H in a slab of width 16, m = 1: a two-sided bound from Temple's inequality, and the terms that raise the lower bound

An electron moves at distance r from a nucleus of charge 1 fixed at the origin. A hard wall confines it to −8 ≤ z ≤ 8. E is the lowest level with angular momentum 1 about the z axis. In atomic units
  H = −∇²/2 + V, with V = −1/r.
The task is to bound E from both sides, without a basis set. Proved bounds are rounded outwards at each step, starting from unrounded values. The window and the final percentages come from the printed energies, and a number after “at most” is rounded up.

The configurations are |z| ≤ r with −8 ≤ z ≤ 8. The lowest state is unique and has no nodes beyond those that its symmetry forces, so it is χ times a function of r and z that is even in z, where χ = x + iy. As ∇²χ = 0, ∇²(χf) = χΔf, where Δf = ∇²f + 2∇χ·∇f/χ. Then
  |∇r|² = 1, |∇z|² = 1, ∇r·∇z = z/r, Δr = 4/r, Δz = 0.

Let E₁ be the next level among states of this form, or the start of their continuum if there is none. On these states (H − E)(H − E₁) ≥ 0, as no level lies between. For a trial state with mean ⟨H⟩ < E₁ and variance σ² = ⟨H²⟩ − ⟨H⟩², that gives
  ⟨H⟩ − σ²/(E₁ − ⟨H⟩) ≤ E ≤ ⟨H⟩ (Temple's inequality).
E₁ may be replaced by a proved lower bound that is still above ⟨H⟩, but not by a variational estimate, which is too high. So first bound E₁ from below.

Share the kinetic energy between K = −κ∇²/2 − 1/r and L = −η²∇²/2, with κ + η² = 1.
Take K first, without the wall. This is hydrogen-like, with levels −1/(2κn²), and among all states with this angular momentum about the axis there is one with n = 2 below those with n = 3. So its two lowest levels are at least K₀ = −1/(8κ) and K₁ = −1/(18κ).
Now take L. Motion along the walls is free, so the spectrum is continuous from its lowest point, and motion between them costs at least η²π²/512, where π² > 9.86. So its two lowest levels are at least L₀ = 0.01925η² and L₁ = 0.01925η².
By Weyl's inequality, E₁ is at least K₁ + L₀ and at least K₀ + L₁. Scan η from 0 to 0.95 in steps of 0.05. Some of the results, including the best, are:
  η | K₁ + L₀ | K₀ + L₁
  0 | −0.0556 | −0.1250
  0.3 | −0.0594 | −0.1357
  0.6 | −0.0799 | −0.1884
  0.9 | −0.2769 | −0.6424
The best is η = 0, which proves E₁ ≥ −0.0556.

Another way is to use 1/r ≤ 1/ρ, where ρ is the distance from the axis. The motions along and across the axis then separate. Across it, there is a two-dimensional hydrogen-like atom, with levels −1/(2n²), and with this angular momentum the lowest two have n = 3/2 and 5/2, and are −2/9 and −2/25. Along it, the levels between the walls are at least j²π²/512, and as π² > 9.86, those with j = 1 and 3 are at least 0.01925 and 0.1733. Exciting one or the other gives at least −0.0608 or −0.0490, which proves E₁ ≥ −0.0608.

The better of these is E₁ ≥ −0.0556. Now take ψ = χwP exp(−S), where w = 64 − z² vanishes on the wall. For any function g,
  H(χg exp(−S)) = χ(Wg + ∇S·∇g − Δg/2) exp(−S), with W = V + ΔS/2 − |∇S|²/2.
The variance is the mean square of Hψ/ψ − ⟨H⟩, the deviation of the local energy. Each round shows how much of it lies in a few regions, but chooses its term by scanning a fixed list of 12 terms for P and 2 for S. A constant in a denominator is tried at two values, and the better is used. Terms are ranked by the lower bound that they give. The best term, one of the next four, the one with the lowest ⟨H⟩ and a few drawn at random are shortlisted and optimized more thoroughly, and the best of them is kept. A large variational calculation, which is no part of the proof, is done first to set the regions and the constants, to measure gains and to judge when to stop.
The tables below are only computed. Those of the shortlists use unrounded values, and leave out near-ties with the best. For each state that is kept, P is optimized again after S is rounded, and ⟨H⟩ and σ² are enclosed by quadrature with rigorous error bounds.

Start with S = 0.49r and P = 1.
Then ⟨H⟩ ≈ −0.121868 and σ² ≤ 3.68×10⁻⁴. Temple's correction is at most 3.68×10⁻⁴/0.0662 ≤ 0.00556, which proves −0.12743 ≤ E ≤ −0.12186.

Round 1. Of four regions, which may overlap, those with the most variance are:
  region | probability | share of σ² | mean deviation there
  r > 8 | 8% | 26% | −0.002
  |z| < 0.19 | 8% | 3% | 0.011
  |z| > 3.9 | 5% | 65% | −0.056
With all the parameters optimized again for each shortlisted term:
  term | its coefficient | ⟨H⟩ | σ² | lower bound
  z² in S | −0.017 | −0.1234716 | 2.27×10⁻⁵ | −0.123807
  r in P | no gain (meaning under about 1% of what is left to gain)
  z² in P | 0.016 | −0.1233619 | 8.17×10⁻⁵ | −0.12457
  r³ in P | 0.00055 | −0.1205757 | 4.18×10⁻⁴ | −0.12700
  rz² in P | 0.0024 | −0.1231559 | 1.04×10⁻⁴ | −0.12469
  z²/(10 + r) in P | 0.22 | −0.1232285 | 1.15×10⁻⁴ | −0.12492
Keep z² in S. Rounded, S = 0.5r − 0.017z² and P = 1.
Then ⟨H⟩ ≈ −0.1234581 and σ² ≤ 2.40×10⁻⁵. Temple's correction is at most 2.40×10⁻⁵/0.0678 ≤ 3.54×10⁻⁴, which proves −0.123813 ≤ E ≤ −0.123458.

Round 2. Of four regions, which may overlap, those with the most variance are:
  region | probability | share of σ² | mean deviation there
  r > 8 | 9% | 56% | 0.004
  |z| < 0.19 | 7% | 3% | −0.0029
  |z| > 3.9 | 8% | 76% | 0.004
With all the parameters optimized again for each shortlisted term:
  term | its coefficient | ⟨H⟩ | σ² | lower bound
  r³ in P | no gain
  r²z² in P | 0.000012 | −0.1234648 | 2.20×10⁻⁵ | −0.123789
  rz² in P | 0.00023 | −0.1234628 | 2.17×10⁻⁵ | −0.123783
  z⁴ in P | 0.000063 | −0.1234908 | 1.09×10⁻⁵ | −0.123652
  r in P | no gain
  1/(10 + r + z) + 1/(10 + r − z) in P | −0.70 | −0.1234810 | 2.17×10⁻⁵ | −0.123800
Keep z⁴ in P. Rounded, S = 0.5r − 0.014z² and P = 1 + 0.00006z⁴.
Then ⟨H⟩ ≈ −0.1234894 and σ² ≤ 1.12×10⁻⁵. Temple's correction is at most 1.12×10⁻⁵/0.0678 ≤ 1.66×10⁻⁴, which proves −0.123656 ≤ E ≤ −0.123489.

Round 3. Of four regions, which may overlap, those with the most variance are:
  region | probability | share of σ² | mean deviation there
  r < 2.2 | 8% | under 0.5% | −0.00026
  r > 8 | 8% | 67% | 0.0031
  |z| > 3.9 | 8% | 94% | within ±0.0005
With all the parameters optimized again for each shortlisted term:
  term | its coefficient | ⟨H⟩ | σ² | lower bound
  1/(10 + r + z) + 1/(10 + r − z) in P | no gain
  r in P | 0.055 | −0.1235055 | 7.97×10⁻⁶ | −0.123623
  r²z² in P | −0.000052 | −0.1235181 | 2.69×10⁻⁶ | −0.123558
  1/(10 + r²) in P | −0.26 | −0.1234995 | 1.01×10⁻⁵ | −0.123649
  z²/r in P | 0.0035 | −0.1234942 | 1.04×10⁻⁵ | −0.123647
Keep r²z² in P. Rounded, S = 0.501r − 0.0154z² and P = 1 + 0.00012z⁴ − 0.00005r²z².
Then ⟨H⟩ ≈ −0.12351795 and σ² ≤ 2.76×10⁻⁶. Temple's correction is at most 2.76×10⁻⁶/0.0679 ≤ 4.07×10⁻⁵, which proves −0.1235587 ≤ E ≤ −0.1235179.

Round 4. Of four regions, which may overlap, those with the most variance are:
  region | probability | share of σ² | mean deviation there
  r > 8 | 8% | 75% | 0.0008
  |z| < 0.19 | 7% | 2% | −0.00009
  |z| > 3.9 | 8% | 84% | 0.0004
With all the parameters optimized again for each shortlisted term:
  term | its coefficient | ⟨H⟩ | σ² | lower bound
  z²/(10 + r) in P | −0.057 | −0.12351749 | 2.07×10⁻⁶ | −0.1235480
  r in P | 0.022 | −0.12351929 | 2.48×10⁻⁶ | −0.1235558
  r² in S | 0.00026 | −0.12351863 | 2.61×10⁻⁶ | −0.1235570
  1/(10 + r + z) + 1/(10 + r − z) in P | −0.47 | −0.12351824 | 2.51×10⁻⁶ | −0.1235552
  z²/r in P | −0.0020 | −0.12351803 | 2.59×10⁻⁶ | −0.1235561
  r³ in P | no gain
  r² in P | no gain
Keep z²/(10 + r) in P, although r in P gives a lower ⟨H⟩. Rounded, S = 0.501r − 0.02z² and P = 1 + 0.0001z⁴ − 0.00005r²z² − 0.065z²/(10 + r).
Then ⟨H⟩ ≈ −0.12351706 and σ² ≤ 2.14×10⁻⁶. Temple's correction is at most 2.14×10⁻⁶/0.0679 ≤ 3.16×10⁻⁵, which proves −0.1235487 ≤ E ≤ −0.1235170.

Round 5. Of four regions, which may overlap, those with the most variance are:
  region | probability | share of σ² | mean deviation there
  r < 2.2 | 8% | 3% | within ±0.000005
  r > 8 | 8% | 68% | 0.0013
  |z| > 3.9 | 8% | 79% | 0.0006
With all the parameters optimized again for each shortlisted term:
  term | its coefficient | ⟨H⟩ | σ² | lower bound
  1/(10 + r) in P | −0.96 | −0.12351956 | 1.76×10⁻⁶ | −0.1235455
  r³ in P | no gain
  1/(10 + r + z) + 1/(10 + r − z) in P | −0.39 | −0.12351954 | 1.83×10⁻⁶ | −0.1235464
  r in P | 0.036 | −0.12351975 | 1.50×10⁻⁶ | −0.1235418
  rz² in P | −0.00022 | −0.12351809 | 1.92×10⁻⁶ | −0.1235463
  1/(10 + r²) in P | −0.15 | −0.12351934 | 1.88×10⁻⁶ | −0.1235470
Keep r in P. Rounded, S = 0.534r − 0.02z² and P = 1 + 0.00014z⁴ − 0.000076r²z² − 0.071z²/(10 + r) + 0.035r.
Then ⟨H⟩ ≈ −0.12351957 and σ² ≤ 1.55×10⁻⁶. Temple's correction is at most 1.55×10⁻⁶/0.0679 ≤ 2.29×10⁻⁵, which proves −0.1235425 ≤ E ≤ −0.1235195.

Round 6. Of four regions, which may overlap, those with the most variance are:
  region | probability | share of σ² | mean deviation there
  r < 2.2 | 8% | 5% | 0.00034
  r > 8 | 8% | 68% | −0.0004
  |z| > 3.9 | 8% | 84% | 0.0007
With all the parameters optimized again for each shortlisted term:
  term | its coefficient | ⟨H⟩ | σ² | lower bound
  r² in P | 0.00049 | −0.12352027 | 1.44×10⁻⁶ | −0.1235414
  z² in P | −0.0081 | −0.12351941 | 1.17×10⁻⁶ | −0.1235366
  1/(2 + r + z) + 1/(2 + r − z) in P | 0.027 | −0.12351899 | 1.39×10⁻⁶ | −0.1235394
  z²/(2 + r) in P | 0.023 | −0.12351962 | 1.18×10⁻⁶ | −0.1235370
  z²/r in P | 0.0041 | −0.12351980 | 1.29×10⁻⁶ | −0.1235387
Keep z² in P, although r² in P gives a lower ⟨H⟩. Rounded, S = 0.54r − 0.023z² and P = 1 + 0.000145z⁴ − 0.000067r²z² − 0.009z²/(10 + r) + 0.042r − 0.008z².
Then ⟨H⟩ ≈ −0.12351894 and σ² ≤ 1.21×10⁻⁶. Temple's correction is at most 1.21×10⁻⁶/0.0679 ≤ 1.79×10⁻⁵, which proves −0.1235369 ≤ E ≤ −0.1235189.
Only six rounds were planned, so stop here.

The best of these bounds are −0.1235369 ≤ E ≤ −0.1235195. The window is 1.7×10⁻⁵ wide. The large variational calculation gives E ≈ −0.1235222 and E₁ ≤ −0.0425 (computed). So 84% of the window lies below E, and a better bound on E₁ could cut Temple's correction by at most 17%.